Local energies for two electrons on a wheel with six spokes

The bonds ⟨ij⟩ are 1–2, 1–6, 1–7, 2–3, 2–7, 3–4, 3–7, 4–5, 4–7, 5–6, 5–7, 6–7. An up and a down electron hop with amplitude −t, and have energy U on the same site and V on bonded sites. Enclose the lowest eigenvalue E₀ for
  (a) t = 3 on 1–2, 1–6, 2–3, 3–4, 4–5, 5–6 and 1 elsewhere; U = 4; V = −4
  (b) t = 2 on 1–2, 1–6, 2–3, 3–4, 4–5, 5–6 and 3 elsewhere; U = 8; V = 1
  (c) t = 1; U = 4; V = 2

Bounds are rounded outwards (lower ones down, upper ones up). Percentages come from the rounded numbers as printed.

(a) Let ψ depend on the particles' sites, in the order named. No off-diagonal element is positive, so by Perron–Frobenius some ground state is nonnegative and has every symmetry. Up to the site permutations (1 2 3 4 5 6) and (1 3)(4 6), and exchanging the electrons, the amplitudes (with their weights) are ψ₁ on [1,1] (6), ψ₂ on [1,2] (12), ψ₃ on [1,3] (12), ψ₄ on [1,4] (6), ψ₅ on [1,7] (12), ψ₆ on [7,7] (1). The weight w counts the configurations that share an amplitude. H is symmetric for the squared norm Σ wψ², and ⟨H⟩ = Σ wψ(Hψ)/Σ wψ². On the amplitudes, H acts as
  (Hψ)₁ = 4ψ₁ − 12ψ₂ − 2ψ₅
  (Hψ)₂ = −6ψ₁ − 4ψ₂ − 6ψ₃ − 2ψ₅
  (Hψ)₃ = −6ψ₂ − 6ψ₄ − 2ψ₅
  (Hψ)₄ = −12ψ₃ − 2ψ₅
  (Hψ)₅ = −ψ₁ − 2ψ₂ − 2ψ₃ − ψ₄ − 10ψ₅ − ψ₆
  (Hψ)₆ = −12ψ₅ + 4ψ₆
The row sums are −10, −18, −14, −14, −17, −8, so E₀ ≥ −18 (Gershgorin).

For any positive ψ, the lowest level is a weighted average of the entry-by-entry ratios Hψ/ψ, as the overlap of ψ with that nonnegative ground state shows. So the least ratio is a lower bound (Barta), while ⟨H⟩ is an upper bound. ψ = (4, 5, 4, 4, 5, 3) gives Hψ = (−54, −78, −64, −58, −79, −48), with ratios −13.5, −15.6, −16, −14.5, −15.8, −16. The least gives E₀ ≥ −16, and ⟨H⟩ = (−1296 − 4680 − 3072 − 1392 − 4740 − 144)/(96 + 300 + 192 + 96 + 300 + 9) = −5108/331 ≤ −15.4320.

ψ = (13, 18, 15, 14, 19, 12) gives Hψ = (−202, −278, −230, −218, −295, −180), with ratios of about −15.54, −15.44, −15.33, −15.57, −15.53, −15. The least gives E₀ ≥ −109/7 ≥ −15.5715, and ⟨H⟩ = (−15756 − 60048 − 41400 − 18312 − 67260 − 2160)/(1014 + 3888 + 2700 + 1176 + 4332 + 144) ≤ −15.4622.

ψ = (59, 81, 67, 63, 86, 53) gives Hψ = (−908, −1252, −1036, −976, −1331, −820), with ratios of about −15.39, −15.46, −15.46, −15.49, −15.48, −15.47. The least gives E₀ ≥ −976/63 ≥ −15.4921, and ⟨H⟩ = (−321432 − 1216944 − 832944 − 368928 − 1373592 − 43460)/(20886 + 78732 + 53868 + 23814 + 88752 + 2809) ≤ −15.4626.

Hence −15.4921 ≤ E₀ ≤ −15.4626, a gap of 0.26% of the trial energy's depth below the best unsymmetrized configuration (at −4). Numerically (uncertified) E₀ ≈ −15.4627, so the lower bound has over 99% of the slack.

(b) Now
  (Hψ)₁ = 8ψ₁ − 8ψ₂ − 6ψ₅
  (Hψ)₂ = −4ψ₁ + ψ₂ − 4ψ₃ − 6ψ₅
  (Hψ)₃ = −4ψ₂ − 4ψ₄ − 6ψ₅
  (Hψ)₄ = −8ψ₃ − 6ψ₅
  (Hψ)₅ = −3ψ₁ − 6ψ₂ − 6ψ₃ − 3ψ₄ − 3ψ₅ − 3ψ₆
  (Hψ)₆ = −36ψ₅ + 8ψ₆
The row sums are −6, −13, −14, −14, −24, −28, so E₀ ≥ −28.

ψ = (2, 2, 2, 2, 3, 4) gives Hψ = (−18, −32, −34, −34, −57, −76), with ratios −9, −16, −17, −17, −19, −19. The least gives E₀ ≥ −19, and ⟨H⟩ = (−216 − 768 − 816 − 408 − 2052 − 304)/(24 + 48 + 48 + 24 + 108 + 16) = −1141/67 ≤ −17.0298.

ψ = (6, 8, 9, 9, 14, 20) gives Hψ = (−100, −136, −152, −156, −249, −344), with ratios of about −16.67, −17, −16.89, −17.33, −17.79, −17.2. The least gives E₀ ≥ −249/14 ≥ −17.7858, and ⟨H⟩ = (−3600 − 13056 − 16416 − 8424 − 41832 − 6880)/(216 + 768 + 972 + 486 + 2352 + 400) ≤ −17.3677.

ψ = (25, 33, 37, 38, 60, 85) gives Hψ = (−424, −575, −644, −656, −1044, −1480), with ratios of about −16.96, −17.42, −17.41, −17.26, −17.4, −17.41. The least gives E₀ ≥ −575/33 ≥ −17.4243, and ⟨H⟩ = (−63600 − 227700 − 285936 − 149568 − 751680 − 125800)/(3750 + 13068 + 16428 + 8664 + 43200 + 7225) ≤ −17.3746.

Hence −17.4243 ≤ E₀ ≤ −17.3746, a gap of 0.29% of the trial energy's depth below the best unsymmetrized configuration (at 0). Numerically E₀ ≈ −17.3750, so the lower bound has over 99% of the slack.

(c) Now
  (Hψ)₁ = 4ψ₁ − 4ψ₂ − 2ψ₅
  (Hψ)₂ = −2ψ₁ + 2ψ₂ − 2ψ₃ − 2ψ₅
  (Hψ)₃ = −2ψ₂ − 2ψ₄ − 2ψ₅
  (Hψ)₄ = −4ψ₃ − 2ψ₅
  (Hψ)₅ = −ψ₁ − 2ψ₂ − 2ψ₃ − ψ₄ − ψ₆
  (Hψ)₆ = −12ψ₅ + 4ψ₆
The row sums are −2, −4, −6, −6, −7, −8, so E₀ ≥ −8.

ψ = (2, 3, 4, 4, 4, 5) gives Hψ = (−12, −14, −22, −24, −25, −28), with ratios of about −6, −4.67, −5.5, −6, −6.25, −5.6. The least gives E₀ ≥ −25/4 = −6.25, and ⟨H⟩ = (−144 − 504 − 1056 − 576 − 1200 − 140)/(24 + 108 + 192 + 96 + 192 + 25) = −3620/637 ≤ −5.6828.

ψ = (6, 8, 12, 13, 13, 16) gives Hψ = (−34, −46, −68, −74, −75, −92), with ratios of about −5.67, −5.75, −5.67, −5.69, −5.77, −5.75. The least gives E₀ ≥ −75/13 ≥ −5.7693, and ⟨H⟩ = (−1224 − 4416 − 9792 − 5772 − 11700 − 1472)/(216 + 768 + 1728 + 1014 + 2028 + 256) ≤ −5.7198.

ψ = (30, 40, 59, 64, 65, 81) gives Hψ = (−170, −228, −338, −366, −373, −456), with ratios of about −5.67, −5.7, −5.73, −5.72, −5.74, −5.63. The least gives E₀ ≥ −373/65 ≥ −5.7385, and ⟨H⟩ = (−30600 − 109440 − 239304 − 140544 − 290940 − 36936)/(5400 + 19200 + 41772 + 24576 + 50700 + 6561) ≤ −5.7200.

Hence −5.7385 ≤ E₀ ≤ −5.7200, a gap of 0.32% of the trial energy's depth below the best unsymmetrized configuration (at 0). Numerically E₀ ≈ −5.7201, so the lower bound has over 99% of the slack.